Raising a lower bound with T1 and T2 operators, a few at a time: 5 electrons in 5 orbitals of the thioformyl radical with its C–S bond stretched to 2.40 Å

The thioformyl radical (CHS, SMILES [CH]=S), with its C–S bond stretched from 1.56 to 2.40 Å. It lies in the xy plane. We keep 5 electrons in 5 localized ROHF/6-31G orbitals of the doublet, and freeze the other 18. Filled in the mean field: 1 = σ(C–S), 2 = p(S). Half filled: 3 = p(C). Empty: 4 = σ*(C–S), 5 = pz(C).

Let a_p and b_p remove an up and a down electron from orbital p, and E_pq = a_p†a_q + b_p†b_q. Then H = Σ h_pq E_pq + ½ Σ (pq|rs) (E_pq E_rs − δ_qr E_ps) is defined by these rounded integrals, with h_pq = h_qp and (pq|rs) = (qp|rs) = (rs|pq). Any others are set to zero. That can drop small repulsion integrals. With that and the rounding, this H is only a model of the active space. Energies are in millihartree.
h11 = −2215, h22 = −1544, h33 = −1834, h44 = −1614, h55 = −1846, h12 = 8, h13 = 6, h14 = −109, h23 = −59, h24 = 8, h34 = 18
(11|11) = 591, (11|22) = 259, (11|33) = 498, (11|44) = 354, (11|55) = 520, (22|22) = 457, (22|33) = 220, (22|44) = 393, (22|55) = 216, (33|33) = 559, (33|44) = 297, (33|55) = 510, (44|44) = 440, (44|55) = 298, (55|55) = 588
(12|12) = 5, (13|13) = 80, (14|14) = 66, (15|15) = 83, (23|23) = 11, (24|24) = 23, (34|34) = 34, (35|35) = 31, (45|45) = 12
(11|12) = −2, (11|13) = 6, (11|14) = 112, (11|23) = 31, (11|24) = −8, (11|34) = −47, (22|12) = −2, (22|13) = −33, (22|14) = −48, (22|23) = −30, (22|24) = 8, (22|34) = 40, (33|13) = 51, (33|14) = 86, (33|23) = 39, (33|24) = −9, (33|34) = −68, (44|12) = −4, (44|13) = −38, (44|14) = −21, (44|23) = −12, (44|24) = 4, (44|34) = 26, (55|12) = −2, (55|13) = 26, (55|14) = 103, (55|23) = 35, (55|24) = −8, (55|34) = −65
(12|13) = 12, (12|14) = −2, (12|23) = −3, (12|24) = −8, (12|34) = 3, (13|14) = 2, (13|23) = 6, (13|24) = −2, (13|34) = 2, (14|23) = 17, (14|24) = −5, (14|34) = −36, (15|35) = 16, (15|45) = 25, (23|24) = 3, (23|34) = −14, (25|35) = 3, (35|45) = −3

E₀ is the lowest energy of this finite-basis H for 5 electrons with total spin 1/2. ⟨H⟩ is linear in the moments γ_pq = ⟨E_pq⟩ and Γ(pq|rs) = ⟨E_pq E_rs⟩ − δ_qr γ_ps, the spin-free one- and two-electron reduced density matrices (RDMs). As H is real, we can take the state to be real, with γ_pq = γ_qp and Γ(pq|rs) = Γ(rs|pq) = Γ(qp|sr). Minimizing ⟨H⟩ over all values of the moments that meet a chosen set of necessary conditions is a semidefinite program, and gives a lower bound (the variational 2-RDM method, or bootstrap).

Our operators are the excitations E_pq, the triplet excitations M_pq = √6 b_p†a_q, the singlet pairs S_pq = b_q a_p + b_p a_q, the triplet pairs T_pq = √6 a_q a_p, the hole pairs S† and T†, and c_p = √2 a_p and c†. The square roots only clear fractions. Averaging a state over all directions of its spin leaves γ and Γ unchanged, so we always do so, for trial states too. Then γ and Γ determine the averages of our operators' products, through ⟨a_p†a_q⟩ = γ_pq/2, ⟨a_p†b_r†b_s a_q⟩ = [2Γ(pq|rs) + Γ(ps|rq)]/6 and ⟨a_p†a_r†a_s a_q⟩ = [Γ(pq|rs) − Γ(ps|rq)]/6, and the same with a and b exchanged.

The N-representability conditions that we impose are:
- Sum rules, two for the number of electrons and one for the total spin: Σ γ_pp = 5, Σ_r Γ(pq|rr) = 4γ_pq and Σ Γ(pq|qp) = −4.
- The square O†O has ⟨O†O⟩ ≥ 0 for every real combination O of the operators in a chosen basis, so that their moment matrix ⟨A†B⟩ is positive semidefinite. It has a block for each type of operator, and the constant 1 counts as type E. Complete blocks give the P (S, T), Q (S†, T†) and G (E, M) conditions.

For a cubic operator O, the three-body terms cancel in the anticommutator {O†, O} = O†O + OO†, which we take as its square. So ⟨{O†, O}⟩ ≥ 0 is one more condition on the same moments (Erdahl). Cubic operators in the basis get blocks of their own, with entries ⟨{A†, B}⟩. The blocks Ec and Ma hold the products E_pq c_r (spin 1/2) and M_pq a_r (spin 3/2), and if complete they give the T2 condition. Sc and Ta hold S_pq c_r (spin 1/2) and T_pq a_r (spin 3/2), and give T1. Not all are independent, as S_pq c_r + S_qr c_p + S_rp c_q = 0.

This H is small enough to diagonalize, so we do that first. To make a trial state, we take the main kets of the exact lowest state, and optimize and round their amplitudes. This trial state, which we don't normalize, gives an upper bound. In its kets, pq creates the singlet pair a_p†b_q† + a_q†b_p†, pp creates a_p†b_p†, and a lone p creates a_p†.
ψ = 100|11 34 2⟩ + 97|11 33 2⟩ − 94|11 22 3⟩ + 34|11 24 3⟩ − 29|11 22 4⟩ − 21|14 33 2⟩ + 14|11 44 3⟩ − 14|34 55 2⟩ − 12|11 55 2⟩ + 11|22 55 3⟩ − 10|33 55 2⟩ + 8|13 55 2⟩ + 7|14 55 2⟩ − 7|33 44 2⟩ + 6|22 44 3⟩ − 6|22 55 1⟩ + 5|22 44 1⟩ + 5|22 55 4⟩ − 5|24 55 3⟩ − 4|33 44 1⟩ − 3|13 22 4⟩ − 3|13 44 2⟩ + 3|14 22 3⟩ − 3|23 55 1⟩ − 3|24 33 1⟩
Its energy is U ≈ −5983.411. The orbitals hold 1.93, 1.27, 1.25, 0.50 and 0.06 electrons, each rounded separately. By the gap we mean U minus the lower bound, and by a gain or loss a rise or fall of the lower bound. We also use E₀ to judge our progress and decide when to stop.

We start with every linear and quadratic operator in the basis. The bound is then −6009.56.

At each step we look for single operators or small groups that would rule out the current minimizer, and shortlist them, mainly by cheap estimates that use ψ. We try each candidate by solving again, and keep the one that raises the bound most per operator. Those that we show or work through are picked afterwards: the winner, and a sample that favours large gains and violations. Choices are made before rounding, and ties or very near ties are broken arbitrarily. Gains, losses and computed bounds follow from the rounded gaps, so a very small gain or loss shows as zero. Moments, matrix entries, weights and other diagnostics are each rounded from unrounded values, so they can disagree in the last digits, or show as zero when small. Numbers are computed in floating point unless they are called proved. Proved bounds are rounded outwards, and the windows between them come from the printed numbers. By the minimizer we mean the optimal moments, taken near their analytic centre if they aren't unique.

The dual solution is a certificate: it writes ⟨H⟩ as the bound plus nonnegative terms, such as weighted squares. A term's slack is its value in ψ, so the slacks add up to the gap and show where the bound, or ψ, falls short. In a tight certificate, an operator's square can therefore have a large weight only if the operator nearly annihilates ψ. A certificate's split into squares isn't unique, so squares that we quote in different places can come from different splits.

Step 1. The gap is 26.15. We try 30 candidates, and show 5.
Slack in each block or other part of the certificate, leaving out any that rounds to zero: E 10.7, M 5.9, S 3.8, S† 4.5, T 0.3, T† 1.0.
Terms with most slack, taking at most one from each block: the square of E13 − 0.69 E44 − 0.57 E22 + 0.55 E33 + … with weight 66 has 5; the square of M11 + 0.97 M12 + 0.79 M14 − 0.76 M44 + … with weight 4.2 has 2.7; the square of S11† + 0.26 S33† − 0.25 S13† + 0.24 S55† + … with weight 34 has 2.5.
Gains from some candidates: E12c2 → 0.42; M11a4, M13a4 and M51a5 → 1.97; S15c3 and S15c4 → 0.57; S35c1 → 0.41; S55c1 → 0.51.
A larger group can help where its members can't. So when progress is slow, we may also add many of a block's operators at once, and repeatedly drop those that the certificate needs least. Of the groups along the way that are small enough for one step (never over 14) and keep over 15% of the gain that the pruning starts with, we take the one that gains most per operator. Blocks that are hardly violated or lack fewer than four operators are left out. A dash means that the operators added gain too little to be worth pruning, or that pruning left no such group. In block Ec the pruning starts from only 64 of the missing operators.
block | lowest eigenvalue if complete | missing operators | gain from all | group left by pruning | its gain | per operator
Ec | −0.20 | 125 | 13.60 | E11c1, E11c3, E11c4, E13c1, E14c1, E23c4, E24c1, E31c4, E33c1, E33c3, E34c1, E41c4 | 1.40 | 0.12
Ma | −0.27 | 50 | 9.89 | M11a4, M33a4, M43a4, M51a5 | 2.42 | 0.61
Sc | −0.35 | 50 | 11.06 | S11c3, S12c3, S13c4, S22c1, S22c4, S33c1, S33c4, S34c1, S44c1, S55c1 | 2.28 | 0.23
Ta | −0.14 | 10 | 1.89 | T12a3, T12a4, T13a4, T13a5, T14a5, T23a4, T34a5 | 1.56 | 0.22
We keep M11a4, M13a4 and M51a5.

If a square averages to −v at the minimizer, forcing it up to zero should raise the bound by about kv²/2, where k is its stiffness. A new operator often gains more than that, since it allows other squares too. One extra solve gives the stiffness of every square: 1/k = gᵀ(∇²Φ)⁻¹g, where g is the gradient of that average with respect to the independent moments, and Φ = −μ Σ log det is the interior-point solver's barrier, summed over the blocks and scalar inequalities, at the central path's point with μ = gap/200.

Step 2. The gap is 24.18. We try 55 candidates, and show 10.
(a) The minimizer has γ11 = 1.78 (1.93 in ψ). For A = E12c2,
⟨{A†, A}⟩ = γ11 − Γ(11|22) + Γ(22|22) = −0.047
So O = A has ⟨{O†, O}⟩ = −0.047, against 0.024 in ψ.
Adding E12c2 would give the enlarged matrix the lowest eigenvalue −0.047, whose eigenvector's square has stiffness 660, which suggests a gain of 0.73. It gains 0.72.
(b) The minimizer has Γ(14|41) = −0.12 (−0.43 in ψ; coefficient 66 in ⟨H⟩, counting every term with this moment) and γ11 = 1.78 (1.93 in ψ). For A = M11a4, B = M51a5, C = M13a4 and D = M54a5,
⟨{A†, A}⟩ = 3γ11 − 3Γ(11|11) − Γ(11|44) − 2Γ(14|41) = 0.108
⟨{A†, B}⟩ = −Γ(14|55) − 2Γ(15|54) = 0.349, ⟨{B†, B}⟩ = 3γ55 − Γ(11|55) − 2Γ(15|51) − 3Γ(55|55) = 1.78
⟨{A†, C}⟩ = −3Γ(11|13) + Γ(13|44) − Γ(14|43) = 0.293, ⟨{B†, C}⟩ = 0, ⟨{C†, C}⟩ = 3γ11 − 2Γ(11|33) − 2Γ(11|44) − Γ(13|31) − Γ(14|41) + Γ(33|44) − Γ(34|43) = 2.14
⟨{A†, D}⟩ = Γ(11|55) + 2Γ(15|51) = −0.15, ⟨{B†, D}⟩ = −Γ(14|55) − 2Γ(15|54) = 0.35, ⟨{C†, D}⟩ = Γ(13|55) + 2Γ(15|53) = −0.06, ⟨{D†, D}⟩ = 3γ55 − Γ(44|55) − 2Γ(45|54) − 3Γ(55|55) = 1.48
So O = A − 0.2B − 0.13C + 0.1D has ⟨{O†, O}⟩ = −0.028, against 0.040 in ψ.
Adding M54a5 would give eigenvalue −0.030 and stiffness 1500, so we expect 0.68. It gains 0.56.
Gains from other candidates: M11a3, M31a2 and M31a4 → 1.07; M33a4 and M43a4 → 0.61; S14c3, S33c1 and S44c1 → 0.37; S14c3 and S44c1 → 0.31; S15c3 and S15c4 → 0.56; S33c4 and S44c1 → 0.32; S35c1 → 0.15; T12a3 and T13a4 → 0.53.
We keep E12c2, which takes two electrons from p(S) and puts one into σ(C–S).

Step 3. The gap is 23.46. We try 69 candidates, and show 4.
Gains from some candidates: M54a5 → 0.53; S15c3 and S15c4 → 0.58; S24c5, S35c1 and S45c2 → 0.29; S55c1 → 0.22.
We again add many operators at once and prune them. In block Ec the pruning starts from only 64 of the missing operators.
block | lowest eigenvalue if complete | missing operators | gain from all | group left by pruning | its gain | per operator
Ec | −0.26 | 124 | 11.14 | E11c1, E11c3, E13c1, E13c2, E13c4, E14c1, E14c2, E22c3, E22c4, E23c3, E32c3, E33c1, E34c1, E34c3 | 0.88 | 0.063
Ma | −0.24 | 47 | 7.60 | M11a3, M12a4, M21a3, M21a4, M22a3, M23a4, M31a4, M32a3, M33a4, M41a4, M43a4, M52a5 | 4.99 | 0.42
Sc | −0.42 | 50 | 9.45 | S11c3, S13c2, S13c4, S14c3, S22c3, S22c4, S24c1, S33c1, S33c2, S33c4, S44c1, S44c2, S44c3, S55c1 | 3.00 | 0.21
Ta | −0.13 | 10 | 0.90 | – | – | –
We keep M54a5, which takes two electrons from σ*(C–S) and pz(C) and puts one into pz(C).

Step 4. The gap is 22.93. We try 69 candidates, and show 15.
(a) The minimizer has Γ(14|41) = −0.16 (−0.43 in ψ; coefficient 66 in ⟨H⟩) and γ11 = 1.79 (1.93 in ψ). For A = M11a4, B = M13a4, C = M12a4 and D = M51a5,
⟨{A†, A}⟩ = 3γ11 − 3Γ(11|11) − Γ(11|44) − 2Γ(14|41) = 0.1132
⟨{A†, B}⟩ = −3Γ(11|13) + Γ(13|44) − Γ(14|43) = 0.281, ⟨{B†, B}⟩ = 3γ11 − 2Γ(11|33) − 2Γ(11|44) − Γ(13|31) − Γ(14|41) + Γ(33|44) − Γ(34|43) = 2.12
⟨{A†, C}⟩ = −3Γ(11|12) + Γ(12|44) − Γ(14|42) = 0.055, ⟨{B†, C}⟩ = −2Γ(11|23) − Γ(12|31) + Γ(23|44) − Γ(24|43) = −0.983, ⟨{C†, C}⟩ = 3γ11 − 2Γ(11|22) − 2Γ(11|44) − Γ(12|21) − Γ(14|41) + Γ(22|44) − Γ(24|42) = 1.52
⟨{A†, D}⟩ = −Γ(14|55) − 2Γ(15|54) = 0.301, ⟨{B†, D}⟩ = 0, ⟨{C†, D}⟩ = 0, ⟨{D†, D}⟩ = 3γ55 − Γ(11|55) − 2Γ(15|51) − 3Γ(55|55) = 1.77
So O = A − 0.2B − 0.17C − 0.17D has ⟨{O†, O}⟩ = −0.0072, against 0.029 in ψ.
Adding M12a4 would give eigenvalue −0.032 and stiffness 460, so we expect 0.24. It gains 0.42.
(b) The minimizer has γ55 = 0.58 (0.06 in ψ) and Γ(15|51) = −0.52 (−0.02 in ψ; coefficient 83 in ⟨H⟩). For A = S15c4 and B = S15c3,
⟨{A†, A}⟩ = 4 − 2γ11 − 2γ44 − 2γ55 + Γ(11|44) + 2Γ(11|55) + 2Γ(15|51) + Γ(44|55) = 0.04
⟨{A†, B}⟩ = −2γ34 + Γ(11|34) + Γ(34|55) = 0.176, ⟨{B†, B}⟩ = 4 − 2γ11 − 2γ33 − 2γ55 + Γ(11|33) + 2Γ(11|55) + 2Γ(15|51) + Γ(33|55) = 0.26
So O = A − 0.6B has ⟨{O†, O}⟩ = −0.078, against 0.021 in ψ.
Adding S15c3 and S15c4 would give eigenvalue −0.061 and stiffness 280, so we expect 0.52. They gain 0.57, though neither helps alone.
(c) The minimizer has γ55 = 0.58 (0.06 in ψ). For A = S55c1 and B = S44c1,
⟨{A†, A}⟩ = 8 − 4γ11 − 8γ55 + 4Γ(11|55) + 4Γ(55|55) = −0.04
⟨{A†, B}⟩ = 4Γ(45|45) = 0.06, ⟨{B†, B}⟩ = 8 − 4γ11 − 8γ44 + 4Γ(11|44) + 4Γ(44|44) = 0.04
So O = A − 0.5B has ⟨{O†, O}⟩ = −0.090, against 0.20 in ψ.
Adding S44c1 and S55c1 would give eigenvalue −0.076 and stiffness 57, so we expect 0.16. They gain 0.23, and separately they gain 0.00 and 0.14.
Gains from other candidates: E13c3 → 0.14; E32c2 → 0.12; E42c3 → 0.11; E43c2 → 0.19; M11a3 → 0.13; M12a4 and M21a3 → 0.71; M21a3 → 0.36; M52a5 → 0.06; S11c3 and S55c1 → 0.33; S14c5 and S35c1 → 0.19; S33c5 and S35c1 → 0.16; S55c1 → 0.14.
We keep M12a4, which takes two electrons from p(S) and σ*(C–S) and puts one into σ(C–S). The new certificate has M12a4 in the square of M11a4 − 0.19 M51a5 − 0.17 M13a4 − 0.09 M12a4 + …, with weight 23, and its cross terms with M12a4 supply −4.2 of the coefficient −8 of Γ(12|44) in ⟨H⟩.

Step 5. The gap is 22.51. We try 69 candidates, and show 5.
Gains from some candidates: E32c3 → 0.19; M21a3 → 0.29; S13c5 and S15c4 → 0.61; S15c3 and S15c4 → 0.67; S24c5, S35c1 and S45c2 → 0.30.
We again add many operators at once and prune them. In block Ec the pruning starts from only 64 of the missing operators.
block | lowest eigenvalue if complete | missing operators | gain from all | group left by pruning | its gain | per operator
Ec | −0.26 | 124 | 10.64 | E12c1, E22c2, E32c2, E33c2, E43c2 | 0.88 | 0.18
Ma | −0.25 | 45 | 6.65 | M11a3, M22a3, M22a4, M31a2, M31a4, M32a3, M33a4, M41a4, M43a4, M52a5 | 4.07 | 0.41
Sc | −0.40 | 50 | 9.09 | S22c3, S22c4, S23c4, S24c1, S33c1, S33c2, S33c4, S35c1, S44c1, S44c2, S44c3 | 2.05 | 0.19
Ta | −0.14 | 10 | 0.93 | T12a3, T12a4, T13a4, T23a4 | 0.87 | 0.22
We keep M11a3, M22a3, M22a4, M31a2, M31a4, M32a3, M33a4, M41a4, M43a4 and M52a5.

Step 6. The gap is 18.44. We try 69 candidates, and show 9.
Terms with most slack: the square of E13 − 0.91 E44 − 0.75 E22 + 0.95 + … with weight 66 has 4.1; the square of M11a3 + 0.75 M11a4 + 0.68 M43a4 − 0.53 M52a5 + … with weight 9.3 has 2.1.
The minimizer has γ11 = 1.78 (1.93 in ψ). For A = E12c2, B = E13c2 and C = E42c2,
⟨{A†, A}⟩ = γ11 − Γ(11|22) + Γ(22|22) = 0
⟨{A†, B}⟩ = Γ(12|31) + Γ(22|23) = 0.067, ⟨{B†, B}⟩ = 2γ11 − Γ(11|22) + 2Γ(13|31) + Γ(22|33) = 0.65
⟨{A†, C}⟩ = γ14 − Γ(14|22) = 0.045, ⟨{B†, C}⟩ = Γ(13|24) = 0.03, ⟨{C†, C}⟩ = γ44 + Γ(22|22) − Γ(22|44) = 0.50
So O = A − 0.1B − 0.1C has ⟨{O†, O}⟩ = −0.010, against 0.029 in ψ.
Adding E13c2 and E42c2 would give eigenvalue −0.010 and stiffness 2900, so we expect 0.15. They gain 0.24, and separately they gain 0.15 and 0.10.
Other candidates:
add | lowest eigenvector of the enlarged matrix | eigenvalue −v | eigenvector's square in ψ | k | kv²/2 | gain
E42c2 | E12c2 − 0.09 E42c2 | −0.0041 | 0.025 | 4400 | 0.04 | 0.10
M11a2 | 0.5 M11a3 − 0.4 M11a2 − 0.3 M31a4 + 0.3 M11a4 + … | −0.033 | 0.057 | 210 | 0.11 | 0.24
M11a2, M42a4 | 0.5 M11a2 + 0.5 M52a5 − 0.4 M11a3 − 0.3 M32a3 + … | −0.072 | 0.048 | 100 | 0.26 | 0.57
M12a3 | 0.6 M11a4 + 0.5 M11a3 + 0.4 M12a3 − 0.3 M52a5 + … | −0.046 | 0.10 | 170 | 0.18 | 0.35
M23a4 | 0.5 M43a4 − 0.4 M33a4 + 0.4 M23a4 − 0.3 M52a5 + … | −0.059 | 0.10 | 47 | 0.08 | 0.20
M42a3 | 0.7 M43a4 − 0.4 M33a4 − 0.3 M42a3 − 0.3 M22a4 + … | −0.052 | 0.11 | 89 | 0.12 | 0.32
M53a5 | 0.5 M11a3 + 0.5 M43a4 − 0.3 M52a5 − 0.09 M53a5 + … | −0.0066 | 0.081 | 650 | 0.01 | 0.07
S15c3, S15c4 | 0.9 S15c4 − 0.5 S15c3 | −0.043 | 0.016 | 290 | 0.27 | 0.28
We keep M12a3, which takes two electrons from p(S) and p(C) and puts one into σ(C–S). The new certificate has M12a3 in the square of M11a4 + 0.46 M43a4 + 0.46 M11a3 + 0.16 M12a3 + …, with weight 16.

Step 7. The gap is 18.09. We try 69 candidates, and show 8.
Slack by part: E 7.8, M 1.3, S 2.2, S† 3.0, T 0.3, Ec 0.7, Ma 2.8.
The minimizer has γ11 = 1.79 (1.93 in ψ). For A = E12c2, B = E42c2 and C = E43c2,
⟨{A†, A}⟩ = γ11 − Γ(11|22) + Γ(22|22) = 0
⟨{A†, B}⟩ = γ14 − Γ(14|22) = 0.050, ⟨{B†, B}⟩ = γ44 + Γ(22|22) − Γ(22|44) = 0.53
⟨{A†, C}⟩ = Γ(12|34) = −0.047, ⟨{B†, C}⟩ = Γ(22|23) + Γ(24|43) = 0.44, ⟨{C†, C}⟩ = 2γ44 + Γ(22|33) − Γ(22|44) + 2Γ(34|43) = 1.63
So O = A − 0.1B + 0.07C has ⟨{O†, O}⟩ = −0.0095, against 0.029 in ψ.
Adding E42c2 and E43c2 would give eigenvalue −0.011 and stiffness 3700, so we expect 0.22. They gain 0.26, and separately they gain 0.10 and 0.03.
Other candidates:
add | eigenvector | −v | in ψ | k | kv²/2 | gain
E42c2 | E12c2 − 0.09 E42c2 | −0.0046 | 0.025 | 4600 | 0.05 | 0.10
M23a4 | 0.5 M43a4 − 0.4 M33a4 + 0.4 M23a4 + 0.3 M32a3 + … | −0.062 | 0.10 | 41 | 0.08 | 0.12
M31a3 | 0.7 M31a4 − 0.5 M11a4 − 0.3 M33a4 − 0.2 M31a3 + … | −0.022 | 0.071 | 110 | 0.03 | 0.05
M41a2 | 0.7 M11a3 − 0.3 M31a4 + 0.3 M13a4 − 0.1 M41a2 + … | −0.031 | 0.085 | 420 | 0.20 | 0.36
M42a3 | 0.7 M43a4 − 0.4 M33a4 − 0.3 M22a4 − 0.2 M42a3 + … | −0.065 | 0.12 | 78 | 0.16 | 0.23
S11c3, S55c1 | S55c1 − 0.09 S11c3 | −0.073 | 0.14 | 90 | 0.24 | 0.33
S13c5, S15c4 | 0.9 S15c4 + 0.5 S13c5 | −0.044 | 0.014 | 160 | 0.15 | 0.14
We keep M41a2, which takes two electrons from σ(C–S) and p(S) and puts one into σ*(C–S).

At step 6 we also tried adding many operators at once and pruning them, but got no better small group. With 18 operators added, the bound is −6001.14 and the gap is 17.73. We stop here, after trying two more steps and undoing them, because they gain little per operator. The first one's best candidate, M42a3, would gain only 0.22. Adding many operators at once and pruning them gives no better small group.

To judge what completing one block would gain, we can add up kv²/2 over the negative eigenvectors that it would have at the last minimizer:
block | lowest eigenvalue | Σ kv²/2 | gain
Ec | −0.20 | 7.4 | 6.45
Ma | −0.22 | 1.9 | 1.87
Sc | −0.33 | 3.5 | 5.63
Ta | −0.079 | 0.22 | 0.25
Completing every cubic block would leave a gap of 9.51.

To see which of the first 6 choices still matter, we take each out of the final basis in turn:
operators | gain when added | loss if removed now
M11a4, M13a4, M51a5 | 1.97 | 5.62
E12c2 | 0.72 | 0.93
M54a5 | 0.53 | 0.57
M12a4 | 0.42 | 1.48
M11a3, M22a3, M22a4, M31a2, M31a4, M32a3, M33a4, M41a4, M43a4, M52a5 | 4.07 | 4.76
M12a3 | 0.35 | 0.48

The sum-of-squares certificate for the conditions that we chose, rounded to rational numbers and verified in exact arithmetic, proves E₀ ≥ −6001.15. These are some of its main squares:
weight | operator | slack
143 | E22 + 0.87 E44 − 0.75 E14 − 1.8 + … | 2.9
58 | S11† + 0.21 S33† + 0.2 S55† + 0.13 S44† + … | 1.6
10 | S34 − 0.8 S33 − 0.32 S44 − 0.3 S24 + … | 0.7
21 | M11a4 + 0.38 M43a4 − 0.21 M33a4 − 0.19 M51a5 + … | 0.8
9.4 | M11a3 + 0.52 M13a4 − 0.51 M52a5 + 0.47 M43a4 + … | 1.7
0.69 | M43a4 − 0.73 M33a4 − 0.36 M22a4 + 0.35 M31a4 + … | 0.1
To see why S11† and S55† go together, note that S11†|34 55 2⟩ = S55†|11 34 2⟩. These kets have amplitudes −14 and 100 in ψ, so they cancel in S11† + 0.14 S55†. Its square averages to 0.014 in ψ, against 0.069 for S11† alone.
Note that S34|11 34 2⟩ = S33|11 33 2⟩ and S34|11 24 3⟩ = −0.5 S33|11 33 2⟩. In ψ, |11 34 2⟩, |11 24 3⟩ and |11 33 2⟩ have amplitudes 100, 34 and 97, so they cancel in S34 − 0.86 S33. Its square averages to 0.11 in ψ, against 0.79 for S34 alone.

With the trial state, we have proved −6001.15 ≤ E₀ ≤ −5983.41, a window of 17.74. Our earlier diagonalization gave E₀ ≈ −5983.86, so the lower bound is off by 17.29 and the upper by 0.45.